Weighted clusters for the spin-1/2 ring-exchange model on the deltoidal trihexagonal lattice, J = (1, 1), K = 0.5

Spins 1/2 sit on the infinite deltoidal trihexagonal lattice (the dual of the tiling 3.4.6.4). Its 2D cell has six sites (A, B1 to B3, C1, C2), and B1(−1,1) is B1 shifted by (−1,1) cells. Each cell's twelve bonds form two symmetry classes:
class 1, J₁ = 1: A–B1, A–B1(−1,1), A–B2, A–B2(−1,0), A–B3, A–B3(0,1) (making a connected net)
class 2, J₂ = 1: B1–C1, B1–C2, B2–C1(0,1), B2–C2, B3–C1, B3–C2(−1,0) (making a connected net)
H = Σ J Sᵢ·Sⱼ + K Σ R counts each bond once, with K = 0.5 and ħ = 1. Each cell has a term R on the rings A–B1(−1,1)–C1(−1,1)–B2(−1,0), A–B1(−1,1)–C2(−1,1)–B3(0,1), A–B1–C1–B3, A–B1–C2–B2, A–B2(−1,0)–C2(−1,0)–B3 and A–B2–C1(0,1)–B3(0,1). It is the cyclic permutation of the four spins plus its inverse. Bound the ground-state energy per site, e.

Bounds are rounded outwards (lower ones down, upper ones up). Unless stated otherwise, gaps and percentages come from the printed numbers.

Let c₁, c₂ be the means of ⟨S·S⟩ over each class and r that of ⟨R⟩ over the rings. Then e = c₁ + c₂ + 0.5 r. One bond has S·S = −3/4, 1/4 at total spin 0, 1, with levels −0.75, 0.25. R lies between −2 and 2. Term by term, e ≥ −2 × 0.75 − 1 = −2.5000.

Any state bounds e from above. These repeat a unit along the given cell vectors, perhaps with commuting or disjoint gates on top, so that interval arithmetic can evaluate them on the infinite lattice.
optimized unit | repeated by | e ≤
six unentangled spins | (1,0) (0,1) | −0.5 + 10⁻⁶
one 15-site and one 9-site cluster | (2,−2) (1,1) | −0.6744
one 12-site cluster joined by three 4-site gates | (1,0) (1,−2) | −0.7236

For Anderson's cluster bound, spread one cell's total couplings, 6 for c₁, 6 for c₂ and 3 for r, over the matching terms in a cluster, to make an operator W. Averaged over its symmetry copies, ⟨W⟩ = 6e in the ground state, so e ≥ λ/6 for its lowest eigenvalue λ. The weights can be tuned, and other terms added with weights that cancel over equivalent places, since neither changes that average. These are six of 47 clusters tried with tuned weights, each the best trade-off of bound and simplicity in its size range, except V, picked as a weaker contrast:
I, A with three of its six neighbours and two further sites: A, B1(−1,1), B2(−1,0), B3(0,1), C1(−1,1), C2(−1,1)
II, C1 with its three neighbours and four further sites: C1, B1, B3, B2(0,−1), A(0,−1), C2, A, A(1,−1)
III, B1 with its four neighbours and six further sites: B1, C1, C2, A, A(1,−1), B2, B3, B2(0,−1), B3(1,0), A(1,0), A(0,−1)
IV, A with its six neighbours and six further sites: A, B1, B2, B3, B2(−1,0), B3(0,1), B1(−1,1), C1, C2, C1(0,1), C2(−1,0), C1(−1,1), C2(−1,1)
V, C1 with its three neighbours and nine further sites: C1, B1, B3, B2(0,−1), A, A(0,−1), A(1,−1), B2, B1(−1,0), B1(0,−1), B2(−1,0), B3(1,0), B3(1,−1)
VI, B1 with its four neighbours and ten further sites: B1, C1, C2, A, A(1,−1), B2, B3, B2(0,−1), B3(1,0), A(1,0), A(0,−1), C1(1,0), C1(0,1), C2(−1,0), C2(0,−1)

The table has certified lower bounds on e, with the number of free weights in brackets. The gap is from a row's best bound to the best trial state's energy, relative to 0.8486, that state's depth below the infinite-temperature energy 0.125.
cluster | sites | bonds by class | equal weights | tuned weights | added pair terms | added four-site terms | gap | seconds
I | 6 | 3+4 | −1.3312 | −1.3017 (2) | none free | −1.3002 (3) | 68% | <0.1
II | 8 | 6+4 | −1.1537 | −1.1446 (5) | −1.1371 (10) | −1.1130 (48) | 46% | 0.2
III | 11 | 10+6 | −1.0771 | −0.9795 (4) | −0.9770 (8) | −0.9612 (43) | 28% | 0.7
IV | 13 | 6+12 | −0.9778 | none free | none free | none free | 30% | 0.2
V | 13 | 12+3 | −1.1982 | −1.1532 (1) | −1.1199 (4) | −1.0169 (28) | 35% | 6
VI | 15 | 10+10 | −1.0364 | −0.9741 (5) | −0.9685 (16) | not run | 29% | 10
On III, tuned weights close 28% of the gap from −1.0771, added pair terms 0.71% and added four-site terms 4.5%. The 11 sites of III beat the 13 of V by 0.0557.

Number the sites of III from 1 to 11. Each row's terms share its weight evenly.
for | terms | equal weight | mean in a ground state of that W | tuned weight
c₁ | 1–4, 1–5 | 1.2 | 0.098 | 2.7
c₁ | 4–6, 4–7, 5–8, 5–9 | 2.4 | −0.293 | 1.98
c₁ | 6–10, 7–11, 8–11, 9–10 | 2.4 | −0.127 | 1.32
c₂ | 1–2, 1–3 | 2 | −0.169 | 3.42
c₂ | 2–7, 2–8, 3–6, 3–9 | 4 | −0.295 | 2.58
r | 4–1–2–7, 4–1–3–6, 5–1–2–8, 5–1–3–9 | 2 | −1.152 | 2.55
r | 10–6–3–9, 11–8–2–7 | 1 | −1.749 | 0.45
Equal weights let c₁ be −0.293 on 4–6 but 0.098 on the equivalent 1–4. Tuning gives these two terms the weights 0.50 and 1.4, and both means become −0.162 in a mixture of the tuned W's lowest states. For total Sᶻ = 1/2, 3/2, 5/2, 7/2, 9/2, W's lowest levels are −5.8767, −5.8767, −5.3301, −4.3245, −1.8623, and no other sector goes below the least of them. With these rounded weights, interval Cholesky factorization proves W ≥ −5.8767, so e ≥ −0.9795.

That optimum still tells apart operators that the lattice makes equivalent. Added terms equalize the sets (a) and (b) in turn, each the best of up to four tried, using two of the four further free weights.
set | added terms | mean just before its turn | weight
(a) | S·S on 1–6, 1–7, 1–8, 1–9 | 0.031 | −0.46
(a) | S·S on 6–9, 7–8 | 0.070 | 0.46
(b) | S·S on 2–4, 2–5, 3–4, 3–5 | 0.056 | 0.28
(b) | S·S on 2–11, 3–10 | 0.004 | −0.28
The seven earlier weights are now 2.57, 2.22, 1.21, 3.41, 2.59, 2.57, 0.43. With this rounding, W ≥ −5.8635, so e ≥ −0.9773, a gain of 0.0022. With unrounded weights, the two steps bring 47% and 53% of the gain. The table's −0.9770 comes from a separate certificate, with all eight free weights tuned to seven decimals.

The best lower bound is the table's entry for III with added four-site terms, whose certificate isn't printed. So −0.9612 ≤ e ≤ −0.7236, which is 0.2236 to 0.4612 below the unentangled state's −0.5. Diagonalizing 18 sites with periods (1,1) (1,−2) gives an uncertified −0.8237.
uncertified mean | optimum of cluster III | best trial state | difference × coefficient in e
c₁ | −0.1990 | −0.0865 | 0.1125
c₂ | −0.1953 | −0.2942 | −0.0989
r | −1.1338 | −0.6859 | 0.2240
The last column adds up to 0.2376, which is cluster III's gap.

Reusing cluster IV, without added terms, at other values of K gives these bounds, beside its uncertified means:
K | e ≥ | c₁ | c₂ | r
−0.1 | −0.7804 | −0.30 | −0.43 | 0.59
0.1 | −0.6960 | −0.31 | −0.40 | 0.15
0.3 | −0.7683 | −0.16 | −0.34 | −0.91
0.7 | −1.2263 | −0.08 | −0.26 | −1.27
0.9 | −1.4812 | −0.07 | −0.26 | −1.28
1.3 | −1.9972 | −0.05 | −0.26 | −1.30
Used as a trial state at another K, the original ground state has energy e + (r)(K − 0.5), which can't be below that row's bound. Since e ≤ −0.7236, K = 1.3 gives r ≥ (−1.9972 + 0.7236)/0.8 ≥ −1.592 and K = 0.1 gives r ≤ (−0.6960 + 0.7236)/(−0.4) ≤ −0.069.